Lowest level of a polyomino of 19 squares with free and hard walls

· A B C · ·
D E F G · ·
· H I J K L
M N O · · ·
P Q R S · ·

In the union of these 19 unit squares, a particle has the energy ∫|∇ψ|² + ∮αψ², so that ∂ψ/∂n + αψ = 0 on the boundary. Here α = ∞ (hard, ψ = 0) along the right of CG; and α = 0 (free, or Neumann) on every other wall. Bound the lowest eigenvalue λ, in the continuum. Then bound the probabilities of some well-occupied squares.

Bounds, including those on probabilities, are rounded outwards (lower ones down, upper ones up). Gaps and the probabilities' ranges come from the printed bounds.

Along a straight run of squares, the energy per unit probability is at least the lowest level of an interval with the same length and end coefficients.

direction | runs | length | α at the ends | level ≥
along x | ABC | 3 | 0, ∞ | 0.2741
along x | DEFG | 4 | 0, ∞ | 0.1542
along x | HIJKL | 5 | 0, 0 | 0
along x | MNO | 3 | 0, 0 | 0
along x | PQRS | 4 | 0, 0 | 0
along y | AEHNQ, BFIOR | 5 | 0, 0 | 0
along y | CGJ | 3 | 0, 0 | 0
along y | D, K, L, S | 1 | 0, 0 | 0
along y | MP | 2 | 0, 0 | 0

No square's two runs are cheaper than H's, so slicing gives only λ ≥ 0.

From above, try a piecewise bilinear ψ with these corner values:

 ·  9  8  5  0  ·  ·
12 11  9  5  0  ·  ·
12 12 11  7  0  3  2
18 16 14 10  4  2  2
19 18 17 18 19  ·  ·
19 19 18 19 19  ·  ·

Summed over A to S, ∫|∇ψ|² = (28 + 76 + 150 + 4 + 28 + 120 + 226 + 88 + 150 + 328 + 40 + 4 + 28 + 52 + 220 + 4 + 12 + 12 + 4)/6 = 787/3 and ∫ψ² = (3094 + 1678 + 300 + 4972 + 4174 + 2364 + 436 + 6364 + 4044 + 1156 + 196 + 184 + 11356 + 9532 + 7936 + 12658 + 11670 + 11670 + 12658)/36 = 53221/18. So λ ≤ 4722/53221 ≤ 0.08873.

Hersch's method gives each shared edge its own number p, and adds p∫ψ² over that edge to the energy on one side and −p∫ψ² on the other, which changes nothing in total. Each square then separates into intervals with these Robin coefficients at their ends (α at walls), and λ is at least the lowest square's level. The table gives each interval's two coefficients and its ground state, with rounded constants and coordinates measured within the square, and adds up the exact levels, each rounded down.

square | x ends: ground state | y ends: ground state | level ≥
A | (0, 0.271): cos(0.498x) | (−0.173, 0): cosh(0.428(1−y)) | 0.2481 − 0.1835 = 0.0646
B | (−0.271, 0.89): sin(0.559(1−x) + 0.56) | (−0.229, 0): cosh(0.498(1−y)) | 0.3120 − 0.2476 = 0.0644
C | (−0.89, ∞): sin(0.568(1−x)) | (−0.236, 0): cosh(0.506(1−y)) | 0.3228 − 0.2558 = 0.0670
D | (0, 0.066): cos(0.254x) | (0, 0): 1 | 0.0645
E | (−0.066, 0.223): cos(0.368x + 0.18) | (−0.207, 0.173): cosh(0.266(1−y) + 0.78) | 0.1351 − 0.0707 = 0.0644
F | (−0.223, 0.533): cos(0.416x + 0.49) | (−0.273, 0.229): cosh(0.329(1−y) + 0.86) | 0.1730 − 0.1081 = 0.0649
G | (−0.533, ∞): sin(1.13(1−x)) | (−0.954, 0.236): cosh(1.10(1−y) + 0.22) | 1.2771 − 1.2123 = 0.0648
H | (0, 0.139): cos(0.364x) | (−0.227, 0.207): cosh(0.260(1−y) + 1.1) | 0.1327 − 0.0675 = 0.0652
I | (−0.139, 0.449): cos(0.473x + 0.29) | (−0.337, 0.273): cosh(0.399(1−y) + 0.84) | 0.2240 − 0.1594 = 0.0646
J | (−0.449, −0.142): cosh(0.806(1−x) − 0.18) | (0, 0.954): cos(0.846y) | −0.6501 + 0.7149 = 0.0648
K | (0.142, −0.066): cos(0.255x − 0.51) | (0, 0): 1 | 0.0649
L | (0.066, 0): cos(0.254(1−x)) | (0, 0): 1 | 0.0645
M | (0, 0.109): cos(0.324x) | (−0.04, 0): cosh(0.201(1−y)) | 0.1051 − 0.0406 = 0.0645
N | (−0.109, 0.062): cosh(0.234(1−x) + 0.27) | (−0.083, 0.227): cos(0.346y + 0.24) | −0.0547 + 0.1193 = 0.0646
O | (−0.062, 0): cosh(0.252(1−x)) | (−0.15, 0.337): cos(0.358y + 0.40) | −0.0634 + 0.1283 = 0.0649
P | (0, 0.026): cos(0.161x) | (0, 0.04): cos(0.199y) | 0.0257 + 0.0394 = 0.0651
Q | (−0.026, 0.011): cosh(0.124(1−x) + 0.089) | (0, 0.083): cos(0.284y) | −0.0154 + 0.0807 = 0.0653
R | (−0.011, −0.066): cosh(0.280x − 0.039) | (0, 0.15): cos(0.378y) | −0.0783 + 0.1427 = 0.0644
S | (0.066, 0): cos(0.254(1−x)) | (0, 0): 1 | 0.0645

Hence λ ≥ 0.0644, set by B, E and R. Subdividing tightens this. Each row below uses the optimal p on its grid for the lower bound, and Rayleigh–Ritz with piecewise biquadratic functions for the upper one. Graded parts grow as 1:3:5:… from both ends.

parts per side | numbers p | functions | lower | upper | gap/upper | time
1 | 25 | 98 | 0.0648 | 0.0797 | 19% | 9 ms
2 equal | 126 | 348 | 0.0690 | 0.0781 | 12% | 20 ms
4 graded | 556 | 1304 | 0.0727 | 0.0766 | 5.1% | 60 ms
8 graded | 2328 | 5040 | 0.0744 | 0.0761 | 2.2% | 0.2 s
16 graded | 9520 | 19808 | 0.07516 | 0.07579 | 0.83% | 0.9 s

Add a potential ±v where the ground state has probability P. As a trial state it gives λ(±v) ≤ λ ± vP, so with λ ≤ 0.07579, Hersch's lower bounds on λ(+v) and λ(−v) confine P.

place | v | λ(+v) ≥ | λ(−v) ≥ | proved range of P | best trial state
S | 0.1 | 0.08526 | 0.06217 | 9.4% to 13.7% | 11.5%
P | 0.1 | 0.08562 | 0.06291 | 9.8% to 12.9% | 11.4%
Q | 0.2 | 0.09505 | 0.05209 | 9.6% to 11.9% | 10.8%
R | 0.1 | 0.08505 | 0.06400 | 9.2% to 11.8% | 10.6%